Overlapping pair projectors on a graph of six sites and nine bonds

Each site has d states, and Pᵢⱼ projects two sites on the pair state (i,j) = Σₖ|kk⟩/√d. Enclose the lowest eigenvalue E₀ of
  (a) H = −3P₁₂ − 3P₁₃ − 2P₁₄ − 3P₂₃ − 2P₂₄ − 2P₃₄ − 2P₄₅ − 2P₄₆ − P₅₆, with d = 4
  (b) H = −4P₁₂ − 4P₁₃ − P₁₄ − 4P₂₃ − P₂₄ − P₃₄ − 4P₄₅ − 4P₄₆ − 4P₅₆, with d = 3
  (c) H = −3P₁₂ − 3P₁₃ − 3P₁₄ − 3P₂₃ − 3P₂₄ − 3P₃₄ − 2P₄₅ − 2P₄₆ − 3P₅₆, with d = 3

Bounds, including intermediate ones, are rounded outwards (lower ones down, upper ones up). Percentages come from the rounded numbers as printed.

(a) Giving each term its own lowest eigenvalue, E₀ ≥ −20. Two projectors that share a site obey PP′P = P/d², so their ranges overlap by 1/d. Divide each bond's coupling into weights w for its two ends. Around one site, Σ wP is then at most the top eigenvalue of the Gram matrix with diagonal w and other entries √(ww′)/d. That matrix is diagonal plus rank one, so a number λ, no less than any w, is at least that eigenvalue if Σ w/(dλ − (d − 1)w) ≤ 1. Split −H into the left sides of
  (3/2)P₁₂ + (3/2)P₁₃ + P₁₄ ≤ 2.06, as 1.5/3.74 + 1.5/3.74 + 1/5.24 ≤ 0.9930
  (3/2)P₁₂ + (3/2)P₂₃ + P₂₄ ≤ 2.06, as 1.5/3.74 + 1.5/3.74 + 1/5.24 ≤ 0.9930
  (3/2)P₁₃ + (3/2)P₂₃ + P₃₄ ≤ 2.06, as 1.5/3.74 + 1.5/3.74 + 1/5.24 ≤ 0.9930
  P₁₄ + P₂₄ + P₃₄ + (3/2)P₄₅ + (3/2)P₄₆ ≤ 2.47, as 1/6.88 + 1/6.88 + 1/6.88 + 1.5/5.38 + 1.5/5.38 ≤ 0.9937
  (1/2)P₄₅ + (1/2)P₅₆ ≤ 0.625, as 0.5/1 + 0.5/1 = 1
  (1/2)P₄₆ + (1/2)P₅₆ ≤ 0.625, as 0.5/1 + 0.5/1 = 1
So E₀ ≥ −99/10 = −9.9.

For an upper bound, take a + b + c with a = (1,2)(3,4)(5,6), b = (1,3)(2,4)(5,6), c = (1,4)(2,3)(5,6). Two such products, drawn together, form loops, and overlap by d^(loops − pairs). Pᵢⱼ multiplies that by 1 if i and j are an odd number of steps apart on a loop, by 1/d if an even number, and by 1/d² if on different loops. So
  ⟨a|H|a⟩ = −(6 + 14/16) = −55/8
  ⟨a|b⟩ = 1/4, ⟨a|H|b⟩ = −(1/4)(11 + 5/4 + 4/16) = −25/8
  ⟨a|c⟩ = 1/4, ⟨a|H|c⟩ = −(1/4)(11 + 5/4 + 4/16) = −25/8
  ⟨b|H|b⟩ = −(6 + 14/16) = −55/8
  ⟨b|c⟩ = 1/4, ⟨b|H|c⟩ = −(1/4)(11 + 5/4 + 4/16) = −25/8
  ⟨c|H|c⟩ = −(6 + 14/16) = −55/8
and ⟨H⟩ = [−55/8 + 2·(−25/8) + 2·(−25/8) − 55/8 + 2·(−25/8) − 55/8]/[1 + 2·(1/4) + 2·(1/4) + 1 + 2·(1/4) + 1] = −35/4 = −8.75.

Hence −9.9 ≤ E₀ ≤ −8.75, a gap of 15% of the trial energy's depth below the spectrum's mean (at −5/4). Numerically (uncertified) E₀ ≈ −9.0567, so the lower bound has 73% of the slack.

(b) Term by term, E₀ ≥ −27. Split −H into the left sides of
  2P₁₂ + 2P₁₃ + (1/2)P₁₄ ≤ 2.77, as 2/4.31 + 2/4.31 + 0.5/7.31 ≤ 0.9965
  2P₁₂ + 2P₂₃ + (1/2)P₂₄ ≤ 2.77, as 2/4.31 + 2/4.31 + 0.5/7.31 ≤ 0.9965
  2P₁₃ + 2P₂₃ + (1/2)P₃₄ ≤ 2.77, as 2/4.31 + 2/4.31 + 0.5/7.31 ≤ 0.9965
  (1/2)P₁₄ + (1/2)P₂₄ + (1/2)P₃₄ + 2P₄₅ + 2P₄₆ ≤ 2.98, as 0.5/7.94 + 0.5/7.94 + 0.5/7.94 + 2/4.94 + 2/4.94 ≤ 0.9987
  2P₄₅ + 2P₅₆ ≤ 8/3, as 2/4 + 2/4 = 1
  2P₄₆ + 2P₅₆ ≤ 8/3, as 2/4 + 2/4 = 1
So E₀ ≥ −4987/300 ≥ −16.6234.

For an upper bound, take a + b + c with a = (1,2)(3,4)(5,6), b = (1,3)(2,4)(5,6), c = (1,4)(2,3)(5,6). So
  ⟨a|H|a⟩ = −(9 + 18/9) = −11
  ⟨a|b⟩ = 1/3, ⟨a|H|b⟩ = −(1/3)(14 + 5/3 + 8/9) = −149/27
  ⟨a|c⟩ = 1/3, ⟨a|H|c⟩ = −(1/3)(14 + 5/3 + 8/9) = −149/27
  ⟨b|H|b⟩ = −(9 + 18/9) = −11
  ⟨b|c⟩ = 1/3, ⟨b|H|c⟩ = −(1/3)(14 + 5/3 + 8/9) = −149/27
  ⟨c|H|c⟩ = −(9 + 18/9) = −11
and ⟨H⟩ = [−11 + 2·(−149/27) + 2·(−149/27) − 11 + 2·(−149/27) − 11]/[1 + 2·(1/3) + 2·(1/3) + 1 + 2·(1/3) + 1] = −119/9 ≤ −13.2222.

Hence −16.6234 ≤ E₀ ≤ −13.2222, a gap of 33% of the trial energy's depth below the spectrum's mean (at −3). Numerically E₀ ≈ −14.4994, so the lower bound has 62% of the slack.

(c) Term by term, E₀ ≥ −25. Split −H into the left sides of
  (3/2)P₁₂ + (3/2)P₁₃ + (3/2)P₁₄ ≤ 2.5, as 1.5/4.5 + 1.5/4.5 + 1.5/4.5 = 1
  (3/2)P₁₂ + (3/2)P₂₃ + (3/2)P₂₄ ≤ 2.5, as 1.5/4.5 + 1.5/4.5 + 1.5/4.5 = 1
  (3/2)P₁₃ + (3/2)P₂₃ + (3/2)P₃₄ ≤ 2.5, as 1.5/4.5 + 1.5/4.5 + 1.5/4.5 = 1
  (3/2)P₁₄ + (3/2)P₂₄ + (3/2)P₃₄ + P₄₅ + P₄₆ ≤ 3.08, as 1.5/6.24 + 1.5/6.24 + 1.5/6.24 + 1/7.24 + 1/7.24 ≤ 0.9974
  P₄₅ + (3/2)P₅₆ ≤ 1.73, as 1/3.19 + 1.5/2.19 ≤ 0.9985
  P₄₆ + (3/2)P₅₆ ≤ 1.73, as 1/3.19 + 1.5/2.19 ≤ 0.9985
So E₀ ≥ −14.04.

For an upper bound, take a + b + c with a = (1,2)(3,4)(5,6), b = (1,3)(2,4)(5,6), c = (1,4)(2,3)(5,6). So
  ⟨a|H|a⟩ = −(9 + 16/9) = −97/9
  ⟨a|b⟩ = 1/3, ⟨a|H|b⟩ = −(1/3)(15 + 6/3 + 4/9) = −157/27
  ⟨a|c⟩ = 1/3, ⟨a|H|c⟩ = −(1/3)(15 + 6/3 + 4/9) = −157/27
  ⟨b|H|b⟩ = −(9 + 16/9) = −97/9
  ⟨b|c⟩ = 1/3, ⟨b|H|c⟩ = −(1/3)(15 + 6/3 + 4/9) = −157/27
  ⟨c|H|c⟩ = −(9 + 16/9) = −97/9
and ⟨H⟩ = [−97/9 + 2·(−157/27) + 2·(−157/27) − 97/9 + 2·(−157/27) − 97/9]/[1 + 2·(1/3) + 2·(1/3) + 1 + 2·(1/3) + 1] = −121/9 ≤ −13.4444.

Hence −14.04 ≤ E₀ ≤ −13.4444, a gap of 5.6% of the trial energy's depth below the spectrum's mean (at −25/9). Numerically E₀ ≈ −13.6324, so the lower bound has 68% of the slack.